Ground-space overlaps and the gap of a qutrit chain with a matrix-product ground state

On an infinite chain with the states |0⟩, |1⟩, |2⟩, Ω has amplitudes ⋯A(s₁)A(s₂)⋯, where
A(0) = [[2,−2], [−2,1]]
A(1) = [[2,1], [−1,2]]
A(2) = [[1,2], [−2,−2]]
In H = Σhᵢ, each h projects 2 adjacent sites on the kernel of their density matrix in Ω. Bound the bulk gap Δ.

All bounds are rounded outwards (lower ones down, upper ones up). Percentages come from the printed bounds.

The entries of A(s₁)A(s₂) give the 2-site states that occur in Ω:
(1,1): 8|00⟩ + 6|01⟩ + 6|02⟩ + 2|10⟩ + 3|11⟩ − 2|20⟩ − 3|22⟩
(1,2): −6|00⟩ − 2|01⟩ + 8|02⟩ − 3|10⟩ + 4|11⟩ + 2|12⟩ + 5|21⟩ − 2|22⟩
(2,1): −6|00⟩ − 5|01⟩ − 4|02⟩ − 6|10⟩ − 4|11⟩ − 5|12⟩ − 2|21⟩ + 2|22⟩
(2,2): 5|00⟩ − 6|02⟩ + 4|10⟩ + 3|11⟩ − 6|12⟩ + 2|20⟩ − 6|21⟩
They span 4 of 9 dimensions. Products of length 2 span all 2×2 matrices and 3 sites have exactly 4 zero-energy states. So on any longer stretch those differ only by their end indices, and Ω is the infinite chain's only one.

Lower bounds. Let εₘ be the least nonzero level of m consecutive terms with open ends. Terms more than 1 apart commute, so their products are ≥ 0, and ‖h‖ ≤ 1. Squaring the block and adding its translates, as Knabe did, then gives Δ ≥ (mεₘ − 1)/(m − 1). Gosset and Mozgunov's weights j(m + 1 − j) on the terms give (35/32)(ε₅ − 1/7) at m = 5. A semidefinite program also finds a γ for which H² − γH splits into positive m-term pieces and positive distant products, so Δ ≥ γ.
m | largest matrix | εₘ ≥ | Knabe | Gosset–Mozgunov | unknowns in the program | γ | seconds
2 | 27 | 0.3566 | none | none | 15 | 0.128 | 0.01
3 | 81 | 0.3116 | none | 0.0161 | 276 | 0.2581 | 0.09
4 | 243 | 0.2929 | 0.0572 | 0.110 | 3003 | 0.26049 | 7
5 | 729 | 0.2833 | 0.104 | 0.153 | – | not run | 0.4

The transfer map E(X) = ΣA(s)XA(s)ᵀ is [[9,0,0,9], [−8,4,−1,−4], [−8,−1,4,−4], [9,0,0,9]] on X₁₁,X₁₂,X₂₁,X₂₂. From x(x − 3)(x − 5)(x − 18) = 0 its top eigenvalue is λ = 18, with left eigenvector L = diag(1, 1) and right R = [[5,−4], [−4,5]]. The next in modulus is 5, so the correlation length is 0.781.

Inner products of n-site ground states are entries of Eⁿ:
E²: [[162,0,0,162], [−132,17,−8,−120], [−132,−8,17,−120], [162,0,0,162]]
E³: [[2916,0,0,2916], [−2340,76,−49,−2304], [−2340,−49,76,−2304], [2916,0,0,2916]]
E⁴: [[52488,0,0,52488], [−42012,353,−272,−41904], [−42012,−272,353,−41904], [52488,0,0,52488]]
They fix δ = ‖G_XY G_YZ − G_XYZ‖, where G projects on the zero-energy states of adjacent stretches X, Y, Z. Following Fannes, Nachtergaele and Werner, cover the chain by blocks XY of m terms, s = |X| = |Z| sites apart. Each is at least εₘ(1 − G), and those projectors add up to an operator with gap at least 1 − 2δ. Averaging over the s placements gives Δ ≥ (s/m)εₘ(1 − 2δ):
2+1+2 sites: δ ≤ 0.586, no bound
2+2+2 sites: δ ≤ 0.14, Δ ≥ (2/3)·0.3116·0.72 ≥ 0.149
3+2+3 sites: δ ≤ 0.14, Δ ≥ (3/4)·0.2929·0.72 ≥ 0.158
3+3+3 sites: δ ≤ 0.0368, Δ ≥ (3/5)·0.2833·0.9264 ≥ 0.157
Nachtergaele's martingale method instead sorts an excitation by the leftmost site Z at which it leaves the ground space. If YZ has n sites and m terms, X is infinite and δ√n < 1, then Δ ≥ εₘ(1 − δ√n)²/m:
∞+2+1 sites: δ ≤ 0.14, δ√3 ≤ 0.243, Δ ≥ 0.3566·0.757²/2 ≥ 0.102
∞+3+1 sites: δ ≤ 0.0359, δ√4 ≤ 0.072, Δ ≥ 0.3116·0.928²/3 ≥ 0.0894
∞+4+1 sites: δ ≤ 0.00969, δ√5 ≤ 0.022, Δ ≥ 0.2929·0.978²/4 ≥ 0.0700
∞+5+1 sites: δ ≤ 0.00267, δ√6 ≤ 0.007, Δ ≥ 0.2833·0.993²/5 ≥ 0.0558

One site has density matrix [[113,58,−16], [58,50,−2], [−16,−2,17]]/180. A single mode Σₓe^(ikx)(Oₓ − ⟨O⟩)Ω is orthogonal to Ω, so Δ is at most its energy f/S, where f and S are the Fourier sums over all x of ⟨O₀†HOₓ⟩ and of the connected Cₓ = ⟨O₀†Oₓ⟩. Cₓ and S come from unrounded values:
O | ⟨O⟩ | C₀, C₁, C₂ | f | k | S | Δ ≤
|0⟩⟨0| | 113/180 | 0.234, 169/3600, 0.0182 | 0.2689 + 0.02856 cos k | 0 | 0.3712 | 0.802
|0⟩⟨1| | 29/90 | 0.174, 179/8100, 0.00380 | 0.184 + 0.00270 cos k | 0 | 0.229 | 0.816
|0⟩⟨2| | −4/45 | 701/8100, −31/2025, 0.00883 | 0.08624 − 0.03920 cos k | 0 | 0.07941 | 0.593
|1⟩⟨0| | 29/90 | 0.524, 179/8100, 0.00380 | 0.595 − 0.0484 cos k | 0 | 0.579 | 0.945
|1⟩⟨1| | 5/18 | 65/324, 0, 0 | 0.2564 − 0.02528 cos k | 0 | 65/324 | 1.16
|1⟩⟨2| | −1/90 | 191/2025, 31/900, 0.00847 | 0.09921 + 0.02808 cos k | 0 | 0.1865 | 0.683
|2⟩⟨0| | −4/45 | 0.620, −31/2025, 0.00883 | 0.723 − 0.105 cos k | 0 | 0.613 | 1.01
|2⟩⟨1| | −1/90 | 0.278, 31/900, 0.00847 | 0.334 + 0.0193 cos k | 0 | 0.370 | 0.955
|2⟩⟨2| | 17/180 | 0.0855, 1/400, 1/12150 | 0.1064 − 0.02887 cos k | 0 | 0.09072 | 0.855
Optimizing a plane wave of one tensor that replaces the A's on 1, 2, 3, 4, 5 sites (8, 24, 72, 216, 648 parameters, 2 s) gives Δ ≤ 0.2690, 0.26086, 0.26067, 0.26066, 0.26066 at k = 0.

So 0.26049 ≤ Δ ≤ 0.26066, a width of 0.065% of the upper bound. Overlapping blocks reach 61% of the upper bound, and the martingale method 39%.